Extinction rate of a population with infection and coalescence

Each site of an infinite chain is empty (0) or holds a particle (1). Strings of adjacent sites change as follows:
1 → 0 at rate 1
10 → 11 and 01 → 11 at rate 1 each
11 → 10 and 11 → 01 at rate 1 each
Bound the gap α above the empty state: the supremum of the rates at which the mean particle number decays exponentially from every finite start.

Bounds are rounded outwards (lower ones down, upper ones up). The percentage width comes from the printed bounds.

Let [w] count the occurrences of a pattern w, with * for any site, and let a prime denote the expected rate of change. Empty sites can be eliminated, as in [10] = [1] − [11]. Then
[1]′ = [1] − 4[11]
[11]′ = 2[1] − 6[11] + 2[1*1] − 4[111]
[1*1]′ = 2[11] − 2[1*1] − 4[111] + 2[1**1] − 2[1*11] − 2[11*1]
[111]′ = 2[11] + 2[1*1] − 11[111] + [1*11] + [11*1] − 4[1111]

Lower bounds. These equations need not close. It is enough to find a combination F, at least a multiple of the particle number, with F′ ≤ −γF in every finite configuration; then α ≥ γ.
- F = [1] has F′ = [1] − 4[11]. On the configurations 1, 11, 101, 111, 1001, 1011, 1101, 1111, −F′/F is −1.00, 1.00, −1.00, 1.67, −1.00, 0.33, 0.33, 2.00. In general −F′ + F = 4[11] ≥ 0, which does not show decay.
- F = 2[1] − [11] = [1] + [01] has F′ = −2[11] − 2[1*1] + 4[111]. On the configurations 1, 11, 101, 111, 1001, 1011, 1101, 1111, −F′/F is 0, 0.67, 0.50, 0.50, 0, 0.80, 0.80, 0.40. In general −F′ = 2[011] + 2[101] ≥ 0, which does not show decay.
- F = 12[1] − 8[11] − 2[1*1] + 3[111] = 5[1] + 4[01] + 2[001] + [010] has F′ = −4[1] + 2[11] − 6[1*1] + 7[111] − 4[1**1] + 7[1*11] + 7[11*1] − 12[1111]. On the configurations 1, 11, 101, 111, 1001, 1011, 1101, 1111, −F′/F is 0.33, 0.38, 0.64, 0.33, 0.50, 0.50, 0.50, 0.38. In general −F′ − 0.33F = 0.015[1] + 0.025[01] + 0.66[101] + 3[0101] + 0.665[0110] + 4[1001] + 3[1010] + 1.335[1111] ≥ 0, so α ≥ 0.33.

Upper bounds. Ending the process once its particles span more than 3 sites only speeds the decay. The shapes 1, 11, 101, 111 then have the generator G = [[−3,2,0,0], [4,−6,0,2], [2,0,−6,2], [0,4,3,−9]]. The vector f = (54, 58, 37, 42) has −Gf = (46, 48, 30, 35) ≤ 0.852f, so α ≤ 0.852. Widths 2, 4, 6, 9, 12 with f optimized give 1.30, 0.651, 0.499, 0.434, 0.4174 (the last in 4 s).

An F with F′ ≥ −γF likewise gives α ≤ γ. Linear programs over the patterns up to each length, verified in integers, give:
length | α ≥ | α ≤ | seconds
1 | fails (≈ −1.0) | 3.00 | 0.1
2 | none | 1.23 | 0.2
3 | 0.346 | 0.744 | 0.2
4 | 0.395 | 0.559 | 0.2
5 | 0.4079 | 0.487 | 0.2
6 | 0.4105 | 0.455 | 0.3
8 | 0.4116 | 0.428 | 4

So 0.4116 ≤ α ≤ 0.4174, a width of 1.4% of the upper bound. Of the lengths tried, 3 is the first to prove exponential extinction.